Pair creation of bosons on a graph of five sites and five bonds

The a are boson annihilation operators. Enclose the lowest eigenvalue E₀ of
  (a) H = 7a₁†a₁ + 7a₂†a₂ + 7a₃†a₃ + 7a₄†a₄ + 7a₅†a₅ + (2a₁a₂ + 2a₂a₃ + 2a₂a₄ + 2a₃a₄ + 2a₄a₅ + h.c.)
  (b) H = 11a₁†a₁ + 12a₂†a₂ + 11a₃†a₃ + 12a₄†a₄ + 11a₅†a₅ − (2a₁a₂ − 4a₂a₃ − 4a₂a₄ − 4a₃a₄ + 2a₄a₅ + h.c.)
  (c) H = 7a₁†a₁ + 10a₂†a₂ + 10a₃†a₃ + 10a₄†a₄ + 7a₅†a₅ + (3a₁a₂ + a₂a₃ + a₂a₄ + a₃a₄ + 3a₄a₅ + h.c.)

Bounds are rounded outwards (lower ones down, upper ones up). Percentages come from the rounded numbers as printed.

(a) Write |A|² for A†A, and share each pair term between the squares of its two sites:
  |6a₁ + a₂†|² = 1 + 36a₁†a₁ + a₂†a₂ + (6a₁a₂ + h.c.)
  |a₁† + 6a₂ + a₃† + a₄†|² = 3 + a₁†a₁ + 36a₂†a₂ + a₃†a₃ + a₄†a₄ + (6a₁a₂ + a₃†a₁ + a₄†a₁ + 6a₂a₃ + 6a₂a₄ + a₄†a₃ + h.c.)
  |a₂† + 6a₃ + a₄†|² = 2 + a₂†a₂ + 36a₃†a₃ + a₄†a₄ + (6a₂a₃ + a₄†a₂ + 6a₃a₄ + h.c.)
  |a₂† + a₃† + 6a₄ + a₅†|² = 3 + a₂†a₂ + a₃†a₃ + 36a₄†a₄ + a₅†a₅ + (a₃†a₂ + 6a₂a₄ + a₅†a₂ + 6a₃a₄ + a₅†a₃ + 6a₄a₅ + h.c.)
  |a₄† + 6a₅|² = 1 + a₄†a₄ + 36a₅†a₅ + (6a₄a₅ + h.c.)
Subtracting these from H with weights 1/6, 1/6, 1/6, 1/6, 1/6 leaves R, where
  6R = −10 + 5a₁†a₁ + 3a₂†a₂ + 4a₃†a₃ + 3a₄†a₄ + 5a₅†a₅ − (a₃†a₁ + a₄†a₁ + a₃†a₂ + a₄†a₂ + a₅†a₂ + a₄†a₃ + a₅†a₃ + h.c.).
Its quadratic part is diagonally dominant, hence nonnegative, so E₀ ≥ −5/3 ≥ −1.6667.

For an upper bound, take (8 − a₁†a₂† − a₂†a₃† − a₂†a₄† − a₃†a₄† − a₄†a₅†)|0⟩. With amplitudes v₀ and vᵢⱼ, pair couplings g and frequencies ω, the energy is 2v₀Σ gᵢⱼvᵢⱼ + Σ (ωᵢ + ωⱼ)vᵢⱼ² over the squared norm. So ⟨H⟩ = [16·(−10) + 14 + 14 + 14 + 14 + 14]/69 = −30/23 ≤ −1.3043.

Hence −1.6667 ≤ E₀ ≤ −1.3043, a gap of 28% of the trial energy's depth below the vacuum (at 0). Numerically (uncertified) E₀ ≈ −1.5672, so the upper bound has 73% of the slack.

(b) Take
  |10a₁ − a₂†|² = 1 + 100a₁†a₁ + a₂†a₂ − (10a₁a₂ + h.c.)
  |−a₁† + 10a₂ + 2a₃† + 2a₄†|² = 9 + a₁†a₁ + 100a₂†a₂ + 4a₃†a₃ + 4a₄†a₄ − (10a₁a₂ + 2a₃†a₁ + 2a₄†a₁ − 20a₂a₃ − 20a₂a₄ − 4a₄†a₃ + h.c.)
  |2a₂† + 9a₃ + 2a₄†|² = 8 + 4a₂†a₂ + 81a₃†a₃ + 4a₄†a₄ + (18a₂a₃ + 4a₄†a₂ + 18a₃a₄ + h.c.)
  |2a₂† + 2a₃† + 10a₄ − a₅†|² = 9 + 4a₂†a₂ + 4a₃†a₃ + 100a₄†a₄ + a₅†a₅ + (4a₃†a₂ + 20a₂a₄ − 2a₅†a₂ + 20a₃a₄ − 2a₅†a₃ − 10a₄a₅ + h.c.)
  |−a₄† + 10a₅|² = 1 + a₄†a₄ + 100a₅†a₅ − (10a₄a₅ + h.c.)
Subtracting these from H with weights 1/10, 1/10, 1/9, 1/10, 1/10 leaves R, where
  90R = −260 + 81a₁†a₁ + 95a₂†a₂ + 108a₃†a₃ + 95a₄†a₄ + 81a₅†a₅ + (18a₃†a₁ + 18a₄†a₁ − 36a₃†a₂ − 40a₄†a₂ + 18a₅†a₂ − 36a₄†a₃ + 18a₅†a₃ + h.c.).
Its quadratic part is diagonally dominant, hence nonnegative, so E₀ ≥ −26/9 ≥ −2.8889.

For an upper bound, take (13 + a₁†a₂† − 2a₂†a₃† − 2a₂†a₄† − 2a₃†a₄† + a₄†a₅†)|0⟩. So ⟨H⟩ = [26·(−28) + 23 + 23·4 + 24·4 + 23·4 + 23]/183 = −134/61 ≤ −2.1967.

Hence −2.8889 ≤ E₀ ≤ −2.1967, a gap of 32% of the trial energy's depth below the vacuum (at 0). Numerically E₀ ≈ −2.7070, so the upper bound has 74% of the slack.

(c) Take
  |6a₁ + a₂†|² = 1 + 36a₁†a₁ + a₂†a₂ + (6a₁a₂ + h.c.)
  |4a₁† + 18a₂ + a₃† + a₄†|² = 18 + 16a₁†a₁ + 324a₂†a₂ + a₃†a₃ + a₄†a₄ + (72a₁a₂ + 4a₃†a₁ + 4a₄†a₁ + 18a₂a₃ + 18a₂a₄ + a₄†a₃ + h.c.)
  |a₂† + 18a₃ + a₄†|² = 2 + a₂†a₂ + 324a₃†a₃ + a₄†a₄ + (18a₂a₃ + a₄†a₂ + 18a₃a₄ + h.c.)
  |a₂† + a₃† + 18a₄ + 4a₅†|² = 18 + a₂†a₂ + a₃†a₃ + 324a₄†a₄ + 16a₅†a₅ + (a₃†a₂ + 18a₂a₄ + 4a₅†a₂ + 18a₃a₄ + 4a₅†a₃ + 72a₄a₅ + h.c.)
  |a₄† + 6a₅|² = 1 + a₄†a₄ + 36a₅†a₅ + (6a₄a₅ + h.c.)
Subtracting these from H with weights 1/6, 1/36, 1/36, 1/36, 1/6 leaves R, where
  36R = −50 + 20a₁†a₁ + 28a₂†a₂ + 34a₃†a₃ + 28a₄†a₄ + 20a₅†a₅ − (4a₃†a₁ + 4a₄†a₁ + a₃†a₂ + a₄†a₂ + 4a₅†a₂ + a₄†a₃ + 4a₅†a₃ + h.c.).
Its quadratic part is diagonally dominant, hence nonnegative, so E₀ ≥ −25/18 ≥ −1.3889.

For an upper bound, take (16 − 3a₁†a₂† − a₂†a₃† − a₂†a₄† − a₃†a₄† − 3a₄†a₅†)|0⟩. So ⟨H⟩ = [32·(−21) + 17·9 + 20 + 20 + 20 + 17·9]/277 = −306/277 ≤ −1.1046.

Hence −1.3889 ≤ E₀ ≤ −1.1046, a gap of 26% of the trial energy's depth below the vacuum (at 0). Numerically E₀ ≈ −1.2585, so the upper bound has 54% of the slack.